Local energies for Rydberg atoms with blockade on a graph of five sites and seven bonds

The bonds ⟨ij⟩ are 1–2, 1–3, 1–4, 2–5, 3–4, 3–5, 4–5. Each atom is 0 or 1 (excited, at energy δ), and bonded atoms are never both excited. Each allowed flip has amplitude −g. Enclose the lowest eigenvalue E₀ for
  (a) g = 3; δ = −4
  (b) g = 3; δ = 1
  (c) g = 1; δ = 4

Bounds are rounded outwards (lower ones down, upper ones up). Percentages come from the rounded numbers as printed.

(a) No off-diagonal element is positive, so by Perron–Frobenius some ground state is nonnegative and has every symmetry. Up to the site permutations (1 5) and (3 4), the amplitudes (with their weights) are ψ₁ on 00000 (1), ψ₂ on 10000 (2), ψ₃ on 01000 (1), ψ₄ on 00100 (2), ψ₅ on 10001 (1), ψ₆ on 01100 (2). The weight w counts the configurations that share an amplitude. H is symmetric for the squared norm Σ wψ², and ⟨H⟩ = Σ wψ(Hψ)/Σ wψ². On the amplitudes, H acts as
  (Hψ)₁ = −6ψ₂ − 3ψ₃ − 6ψ₄
  (Hψ)₂ = −3ψ₁ − 4ψ₂ − 3ψ₅
  (Hψ)₃ = −3ψ₁ − 4ψ₃ − 6ψ₆
  (Hψ)₄ = −3ψ₁ − 4ψ₄ − 3ψ₆
  (Hψ)₅ = −6ψ₂ − 8ψ₅
  (Hψ)₆ = −3ψ₃ − 3ψ₄ − 8ψ₆
The row sums are −15, −10, −13, −10, −14, −14, so E₀ ≥ −15 (Gershgorin).

For any positive ψ, the lowest level is a weighted average of the entry-by-entry ratios Hψ/ψ, as the overlap of ψ with that nonnegative ground state shows. So the least ratio is a lower bound (Barta), while ⟨H⟩ is an upper bound. ψ = (3, 2, 3, 2, 3, 3) gives Hψ = (−33, −26, −39, −26, −36, −39), with ratios −11, −13, −13, −13, −12, −13. The least gives E₀ ≥ −13, and ⟨H⟩ = (−99 − 104 − 117 − 104 − 108 − 234)/(9 + 8 + 9 + 8 + 9 + 18) = −766/61 ≤ −12.5573.

ψ = (15, 10, 19, 12, 13, 20) gives Hψ = (−189, −124, −241, −153, −164, −253), with ratios of about −12.6, −12.4, −12.68, −12.75, −12.62, −12.65. The least gives E₀ ≥ −51/4 = −12.75, and ⟨H⟩ = (−2835 − 2480 − 4579 − 3672 − 2132 − 10120)/(225 + 200 + 361 + 288 + 169 + 800) = −8606/681 ≤ −12.6372.

ψ = (41, 26, 53, 34, 34, 56) gives Hψ = (−519, −329, −671, −427, −428, −709), with ratios of about −12.66, −12.65, −12.66, −12.56, −12.59, −12.66. The least gives E₀ ≥ −709/56 ≥ −12.6608, and ⟨H⟩ = (−21279 − 17108 − 35563 − 29036 − 14552 − 79408)/(1681 + 1352 + 2809 + 2312 + 1156 + 6272) ≤ −12.6393.

Hence −12.6608 ≤ E₀ ≤ −12.6393, a gap of 0.46% of the trial energy's depth below the best unsymmetrized configuration (at −8). Numerically (uncertified) E₀ ≈ −12.6395, so the lower bound has over 99% of the slack.

(b) Now
  (Hψ)₁ = −6ψ₂ − 3ψ₃ − 6ψ₄
  (Hψ)₂ = −3ψ₁ + ψ₂ − 3ψ₅
  (Hψ)₃ = −3ψ₁ + ψ₃ − 6ψ₆
  (Hψ)₄ = −3ψ₁ + ψ₄ − 3ψ₆
  (Hψ)₅ = −6ψ₂ + 2ψ₅
  (Hψ)₆ = −3ψ₃ − 3ψ₄ + 2ψ₆
The row sums are −15, −5, −8, −5, −4, −4, so E₀ ≥ −15.

ψ = (6, 3, 4, 3, 2, 3) gives Hψ = (−48, −21, −32, −24, −14, −15), with ratios −8, −7, −8, −8, −7, −5. The least gives E₀ ≥ −8, and ⟨H⟩ = (−288 − 126 − 128 − 144 − 28 − 90)/(36 + 18 + 16 + 18 + 4 + 18) = −402/55 ≤ −7.3090.

ψ = (15, 7, 9, 7, 5, 5) gives Hψ = (−111, −53, −66, −53, −32, −38), with ratios of about −7.4, −7.57, −7.33, −7.57, −6.4, −7.6. The least gives E₀ ≥ −38/5 = −7.6, and ⟨H⟩ = (−1665 − 742 − 594 − 742 − 160 − 380)/(225 + 98 + 81 + 98 + 25 + 50) = −4283/577 ≤ −7.4228.

ψ = (82, 38, 49, 39, 25, 28) gives Hψ = (−609, −283, −365, −291, −178, −208), with ratios of about −7.43, −7.45, −7.45, −7.46, −7.12, −7.43. The least gives E₀ ≥ −97/13 ≥ −7.4616, and ⟨H⟩ = (−49938 − 21508 − 17885 − 22698 − 4450 − 11648)/(6724 + 2888 + 2401 + 3042 + 625 + 1568) ≤ −7.4285.

Hence −7.4616 ≤ E₀ ≤ −7.4285, a gap of 0.45% of the trial energy's depth below the best unsymmetrized configuration (at 0). Numerically E₀ ≈ −7.4290, so the lower bound has 98% of the slack.

(c) Now
  (Hψ)₁ = −2ψ₂ − ψ₃ − 2ψ₄
  (Hψ)₂ = −ψ₁ + 4ψ₂ − ψ₅
  (Hψ)₃ = −ψ₁ + 4ψ₃ − 2ψ₆
  (Hψ)₄ = −ψ₁ + 4ψ₄ − ψ₆
  (Hψ)₅ = −2ψ₂ + 8ψ₅
  (Hψ)₆ = −ψ₃ − ψ₄ + 8ψ₆
The row sums are −5, 2, 1, 2, 6, 6, so E₀ ≥ −5.

ψ = (4, 1, 2, 1, 1, 1) gives Hψ = (−6, −1, 2, −1, 6, 5), with ratios −1.5, −1, 1, −1, 6, 5. The least gives E₀ ≥ −3/2 = −1.5, and ⟨H⟩ = (−24 − 2 + 4 − 2 + 6 + 10)/(16 + 2 + 4 + 2 + 1 + 2) = −8/27 ≤ −0.2962.

ψ = (19, 4, 5, 4, 1, 1) gives Hψ = (−21, −4, −1, −4, 0, −1), with ratios of about −1.11, −1, −0.2, −1, 0, −1. The least gives E₀ ≥ −21/19 ≥ −1.1053, and ⟨H⟩ = (−399 − 32 − 5 − 32 − 2)/(361 + 32 + 25 + 32 + 1 + 2) = −470/453 ≤ −1.0375.

ψ = (86, 18, 19, 18, 4, 5) gives Hψ = (−91, −18, −20, −19, −4, 3), with ratios of about −1.06, −1, −1.05, −1.06, −1, 0.6. The least gives E₀ ≥ −91/86 ≥ −1.0582, and ⟨H⟩ = (−7826 − 648 − 380 − 684 − 16 + 30)/(7396 + 648 + 361 + 648 + 16 + 50) = −9524/9119 ≤ −1.0444.

Hence −1.0582 ≤ E₀ ≤ −1.0444, a gap of 1.3% of the trial energy's depth below the best unsymmetrized configuration (at 0). Numerically E₀ ≈ −1.0462, so the lower bound has 87% of the slack.